Model of an ion on a combination sideband and a blue sideband with a Stark term, a Kerr term and a cross-Kerr term: lowest level of a sector

A doublet (σz = ±1, σ₊ = σ₋† = |↑⟩⟨↓|) couples to untruncated oscillators a and b. In units of a's quantum,
H = a†a + b†b + σz + 0.5σz a†a + 0.05a†²a² + 0.1a†a b†b + 0.6(abσ₊ + a†b†σ₋) + (a†σ₊ + aσ₋).
Enclose the lowest energy E among the states that H connects to |0,0,↓⟩ (no quanta in a, none in b).

Bounds are rounded outwards (lower ones down, upper ones up). Gaps, misses and percentage errors come from the printed numbers.

abσ₊ annihilates |0,0,↓⟩, and a†σ₊ and a†b†σ₋ alternately generate |0,0,↓⟩, |1,0,↑⟩, |2,1,↓⟩, |3,1,↑⟩, |4,2,↓⟩, …. In this chain d(n) = ⟨n|H|n⟩ and β(n) = ⟨n−1|H|n⟩², counting sites from 0.
|2j,j,↓⟩: d(2j) = 2j + j − 1 − 0.5(2j) + 0.05(2j)(2j−1) + 0.1j(2j) = 0.4j² + 1.9j − 1, β(2j) = 0.36j(2j).
|2j+1,j,↑⟩: d(2j+1) = (2j+1) + j + 1 + 0.5(2j+1) + 0.05(2j+1)(2j) + 0.1j(2j+1) = 0.4j² + 4.2j + 2.5, β(2j+1) = 2j+1.
Thus d = −1, 2.5, 1.3, 7.1, 4.4, 12.5, 8.3, 18.7, … and β = 0, 1, 0.72, 3, 2.88, 5, 6.48, 7, ….

For any weight q > 0, a link can lower the energy by at most qψ(n)² + (β/q)ψ(n−1)², by a completed square. So H ≥ diag R, with R(n) = d(n) − q(n) − β(n+1)/q(n+1) and q(0) = 0. The weights q(2j) = 2j and q(2j+1) = 2.5(2j+1) give
R(2j) = 0.4j² + 1.9j − 1 − 2j − 0.4 = 0.4j² − 0.1j − 1.4,
R(2j+1) = 0.4j² + 4.2j + 2.5 − 2.5(2j+1) − 0.36(j+1) = 0.4j² − 1.16j − 0.36.
So R = −1.4, −0.36, −1.1, −1.12, 0, … and E ≥ R(0) = −1.4.

Now keep sites 0 to 4 exact. Beyond site 4, R(n) ≥ R(5) = −1.08 ≥ x = −1.289, so there the pivots of H − x, eliminated inwards by p(n) = d(n) − x − β(n+1)/p(n+1), are at least q(n). From q(5) = 12.5, rounding down:
p(4): 5.689 − 5/12.5 → 5.289
p(3): 8.389 − 2.88/5.289 → 7.8444
p(2): 2.589 − 3/7.8444 → 2.2065
p(1): 3.789 − 0.72/2.2065 → 3.4626
p(0): 0.289 − 1/3.4626 → 0.0001
All are positive, so E ≥ −1.289. The state ψ = (200, −58, 22, −5, 1) has Σψ² = 43874 and Σdψ² = −40000 + 8410 + 629.2 + 177.5 + 4.4 = −30778.9, and the links subtract 2(11600√1 + 1276√0.72 + 110√3 + 5√2.88) ≥ 25763.4, so ⟨H⟩ ≤ (−30778.9 − 25763.4)/43874 ≤ −1.2887.

The coupling lowers the level by S = d(0) − E ≈ 0.289. Each row is a separate certificate, whose pivots keep more digits than the worked ones.
last site kept | lower (pivots) | upper (chain cut there) | gap/S | time
1 | −1.292 | −1.265 | 0.093 | 3 ms
2 | −1.2891 | −1.2851 | 0.014 | 4 ms
3 | −1.28891 | −1.28853 | 0.0013 | 4 ms
4 | −1.288811 | −1.288789 | 7.6e-5 | 3 ms
5 | −1.2888099 | −1.2888081 | 6.2e-6 | 3 ms
6 | −1.288809194 | −1.288809145 | 1.7e-7 | 3 ms

The bound −1.4 misses by 38% of S, of which 74% is ⟨R⟩ − R(0) and 26% the dropped squares. Uncertified, ⟨a†a⟩ ≈ 0.100, ⟨b†b⟩ ≈ 0.0119 and ⟨σz⟩ ≈ −0.847.

Second-order perturbation theory about site 0 gives −1 − 1/3.5 ≈ −1.28571, which is too high by 1.1% of S. Fourth order adds (1/3.5²)(1/3.5 − 0.72/2.3) ≈ −0.00223, and the sum, −1.28794, is too high by 0.30% of S.

With the couplings scaled by λ, new round weights, and the miss and S taken from each row's upper bound:
λ | bound from the least R | E | its miss/S
0.25 | −1.02500 | [−1.01787, −1.01786] | 40%
0.5 | −1.1000 | [−1.0716, −1.0715] | 40%
1.5 | −2.025 | [−1.666, −1.665] | 54%
2 | −3.000 | [−2.253, −2.252] | 60%
3 | −5.70 | [−4.56, −4.55] | 32%